Two unequal rooms joined by two doors

The hard box 0 < x < 22, 0 < y < 11 has a thin hard wall at x = 14, open for 0 < y < 3 and 7 < y < 10. Bound the lowest levels of the continuum −∇².

Bounds, including those on the lowest level's shift, are rounded outwards (lower ones down, upper ones up). Gaps, percentages and the shift come from the printed numbers.

Without the wall, the first levels are 5π²/484 = 0.1020 and 2π²/121 = 0.1631. With the doors shut, the first is 317π²/23716 = 0.131922. At energy E, the mode sin qy with q = mπ/11 has κ = √(q² − E), and with unit value at the wall and zero at both ends, its slope drops there by D = κ(coth 14κ + coth 8κ).

Weinstein's method lowers the levels by relaxing ψ = 0 on the wall to the single condition ∫gψ dy = 0. Take g = 7 on (3, 3.25), 4 on (3.25, 6.75), 12 on (6.75, 7), 6 on (10, 10.25) and 1 on (10.25, 11), so that G = ∫g sin qy dy = [7 cos(3q) − 3 cos(13q/4) + 8 cos(27q/4) − 12 cos(7q) + 6 cos(10q) − 5 cos(41q/4) − cos(11q)]/q. At E = 0.13:

m | κ | D | G | G²/D ≤
1 | 0.220075i | −3.673 | 17.872 | −86.96
2 | 0.44302 | 0.8868 | 2.032 | 4.66
3 | 0.77724 | 1.5545 | −7.5827 | 36.99
4 | 1.084 | 2.168 | −2.738 | 3.46
5 | 1.3817 | 2.763 | 1.489 | 0.81
6 | 1.675 | 3.350 | −4.897 | 7.16
7 | 1.9664 | 3.933 | 5.362 | 7.32
8 | 2.256 | 4.512 | 1.866 | 0.78
9 | 2.545 | 5.090 | −0.215 | 0.01
10 | 2.833 | 5.666 | −1.182 | 0.25

The later terms add at most 12.29, for a total of at most −13.23. A negative total means that the constraint removes the one level below E, so λ₁ ≥ 0.13. From above, let ψ solve −∇²ψ = Eψ in each room. Across the doors it is piecewise linear, with 0 at the ends and 3 at 1.5, 4 at 2.5, 5 at 7.5, 6 at 8.5 and 4 at 9.5. Its transform is F = [sin(3q/2) + 9 sin(5q/2) − 8 sin(3q) − 10 sin(7q) + 9 sin(15q/2) + 3 sin(17q/2) + 6 sin(19q/2) − 8 sin(10q)]/q². At E = 0.131:

m | κ | D | F | F²D ≤
1 | 0.2223354i | −7.739 | 11.541 | −1030
2 | 0.44189 | 0.8845 | −6.321 | 36
3 | 0.7766 | 1.553 | 14.356 | 321
4 | 1.0835 | 2.167 | 2.433 | 13
5 | 1.3814 | 2.763 | −1.455 | 6
6 | 1.675 | 3.350 | 5.100 | 88
7 | 1.966 | 3.932 | −4.890 | 95
8 | 2.256 | 4.512 | −1.189 | 7
9 | 2.545 | 5.090 | −0.579 | 2
10 | 2.833 | 5.666 | 0.130 | 1

The later terms add at most 112, for a total of at most −349. This has the sign of ∫|∇ψ|² − Eψ², so λ₁ ≤ 0.131. With several functions of each kind the sums become matrices, whose negative eigenvalues count the levels. The first row below starts afresh, with a constant g on each piece of wall and a single hat function in each door, and later rows subdivide these, most finely near the wall's tips.

functions g, ψ | λ₁ | λ₂ | λ₃ | λ₄ | λ₁'s gap/shift | time
2, 2 | 0.12995 to 0.13088 | 0.2237 to 0.2297 | 0.2760 to 0.2791 | 0.353 to 0.374 | 60% | 0.2 s
9, 8 | 0.13029 to 0.13045 | 0.2261 to 0.2271 | 0.2773 to 0.2778 | 0.3710 to 0.3718 | 10% | 0.2 s
18, 18 | 0.130347 to 0.130383 | 0.2264 to 0.2268 | 0.2774 to 0.2776 | 0.3713 to 0.3716 | 2.3% | 0.3 s
35, 38 | 0.1303622 to 0.1303655 | 0.2265 to 0.2266 | 0.2775 to 0.2776 | 0.3714 to 0.3715 | 0.21% | 0.7 s

The shift of λ₁ from the shut room is 0.001556 to 0.001560, and the table divides by the first. That is 5.2% of what removing the wall would give, with 55% of it open.